A colour centre with 14 nuclei, in a field

An electron spin 1/2 has H = 100 Sᶻ + Σ A S·I (model values, MHz) with 1 × ²⁹Si (I = 1/2, A = 40), 3 × ¹³C (I = 1/2, A = 30), 1 × ¹³C (I = 1/2, A = 12), 6 × ¹³C (I = 1/2, A = 8) and 3 × ¹³C (I = 1/2, A = −10). Bound the lowest energy E at M = Sᶻ + Σ Iᶻ = −7/2, 1/2 and 5/2.

Bounds are rounded outwards (lower ones down, upper ones up), and the pieces' minima and the coefficients in Hψ/ψ are rounded down. Gains and percentages come from the printed bounds.

A star of bonds has no sign problem, so by Perron–Frobenius each group's total spin K is maximal in the lowest state, K = (1/2, 3/2, 1/2, 3, 3/2). Give each a piece A S·K + βSᶻ − μm, with m = Sᶻ + Kᶻ. These sum to H − μM if Σβ = 100 + 4μ, and then E ≥ μM + the sum of their minima. Their lower Breit–Rabi levels are −A/4 − μm − ½√(A²(K+½)² + 2Aβm + β²), or AK/2 ± β/2 − μm in the stretched states m = ±(K+½). With μ = 0, β = (48, 33, 15, 4, 0) gives E ≥ −41.241 − 48.332 − 12.605 − 17.492 − 7.500 = −127.17 at every M.

Barta's bound is E ≥ min Hψ/ψ for any ψ > 0, with the off-diagonal elements made negative. View a group as 2K qubits with n up, and take ψ = Π zⁿ. To the diagonal energy, flip-flops add −Σ|A|z(2K − n)/2 with the electron up, and −Σ|A|n/(2z) with it down.

M = −7/2. The basis state Sᶻ = −1/2, Kᶻ = (1/2, 3/2, −1/2, −3, −3/2) gives E ≤ −(100 + 40×1/2 + 30×3/2 − 12×1/2 − 8×3 + 10×3/2)/2 = −75. With μ = −8 the minima are:
  A = 40, β = 18.6, at m = 0: −10 − ½√(40² + 18.6²) ≥ −32.057
  A = 30, β = 32, at m = −1: −7.5 − 8 − ½√(60² − 1920 + 32²) ≥ −41.500
  A = 12, β = 5.6, at m = 0: −3 − ½√(12² + 5.6²) ≥ −9.622
  A = 8, β = 29, at m = −5/2: −2 − 20 − ½√(28² − 1160 + 29²) ≥ −32.782
  A = −10, β = −17.2, at m = −2 (stretched): −7.5 + 8.6 − 16 ≥ −14.900
So E ≥ −32.057 − 41.500 − 9.622 − 32.782 − 14.900 + 28 = −102.861. With z = (1.6, 1.6, 0.33, 0.2, 1), Hψ/ψ is at least:
  electron up, Σn = 3: −115.78 + 52n₁ + 39n₂ + 7.98n₃ + 4.8n₄, least at (0, 0, 0, 0, 3): −115.78
  electron down, Σn = 4: −10 − 32.5n₁ − 24.375n₂ − 24.182n₃ − 24n₄, least at (1, 3, 0, 0, 0): −115.625
So E ≥ −115.78 by Barta. Diagonalizing 64 states certifies [−84.122, −84.121], with ⟨Kᶻ⟩ ≈ (0.42, 1.24, −0.42, −2.85, −1.47).

M = 1/2. The basis state Sᶻ = −1/2, Kᶻ = (1/2, 3/2, 1/2, 0, −3/2) gives E ≤ −(100 + 40×1/2 + 30×3/2 + 12×1/2 + 10×3/2)/2 = −93. With μ = −3 the minima are:
  A = 40, β = 37.2, at m = 0: −10 − ½√(40² + 37.2²) ≥ −37.313
  A = 30, β = 18.4, at m = 1: −7.5 + 3 − ½√(60² + 1104 + 18.4²) ≥ −40.006
  A = 12, β = 11.2, at m = 0: −3 − ½√(12² + 11.2²) ≥ −11.208
  A = 8, β = 29.8, at m = −1/2: −2 − 1.5 − ½√(28² − 238.4 + 29.8²) ≥ −22.432
  A = −10, β = −8.6, at m = −2 (stretched): −7.5 + 4.3 − 6 ≥ −9.200
So E ≥ −37.313 − 40.006 − 11.208 − 22.432 − 9.200 − 1.5 = −121.659. With z = (1.8, 1.8, 1.8, 2.2, 1), Hψ/ψ is at least:
  electron up, Σn = 7: −185.6 + 56n₁ + 42n₂ + 16.8n₃ + 12.8n₄, least at (0, 0, 0, 4, 3): −134.4
  electron down, Σn = 8: −10 − 31.112n₁ − 23.334n₂ − 9.334n₃ − 5.819n₄, least at (1, 3, 1, 3, 0): −137.905
So E ≥ −137.905 by Barta. Diagonalizing 121 states certifies [−101.559, −101.558], with ⟨Kᶻ⟩ ≈ (0.46, 1.37, 0.39, 0.19, −1.47).

M = 5/2. The basis state Sᶻ = −1/2, Kᶻ = (1/2, 3/2, 1/2, 2, −3/2) gives E ≤ −(100 + 40×1/2 + 30×3/2 + 12×1/2 + 8×2 + 10×3/2)/2 = −101. With μ = −1.5 the minima are:
  A = 40, β = 45, at m = 0: −10 − ½√(40² + 45²) ≥ −40.104
  A = 30, β = 27, at m = 1: −7.5 + 1.5 − ½√(60² + 1620 + 27²) ≥ −44.565
  A = 12, β = 13, at m = 0: −3 − ½√(12² + 13²) ≥ −11.846
  A = 8, β = 14, at m = 3/2: −2 + 2.25 − ½√(28² + 336 + 14²) ≥ −17.889
  A = −10, β = −5, at m = −1: 2.5 − 1.5 − ½√(20² − 100 + 5²) ≥ −8.014
So E ≥ −40.104 − 44.565 − 11.846 − 17.889 − 8.014 − 3.75 = −126.168. With z = (2.1, 2.1, 3.5, 5.8, 1), Hψ/ψ is at least:
  electron up, Σn = 9: −301.7 + 62n₁ + 46.5n₂ + 27n₃ + 27.2n₄, least at (0, 0, 1, 5, 3): −138.7
  electron down, Σn = 10: −10 − 29.524n₁ − 22.143n₂ − 7.715n₃ − 4.69n₄, least at (1, 3, 1, 5, 0): −137.118
So E ≥ −138.7 by Barta. Diagonalizing 90 states certifies [−108.147, −108.146], with ⟨Kᶻ⟩ ≈ (0.48, 1.44, 0.47, 2.05, −1.48).

Each bound's distance from the upper end of E's enclosure, relative to that end's gain below the basis state. The last two bounds optimize a log ψ that is quadratic in the n's:
M | gain | pieces | Barta | quadratic, lower | quadratic, upper
−7/2 | 9.121 | 205% | 347% | −84.56 (4.8%) | −84.101 (0.22%)
1/2 | 8.558 | 235% | 425% | −103.70 (25%) | −101.499 (0.69%)
5/2 | 7.146 | 252% | 428% | −109.51 (19%) | −108.130 (0.22%)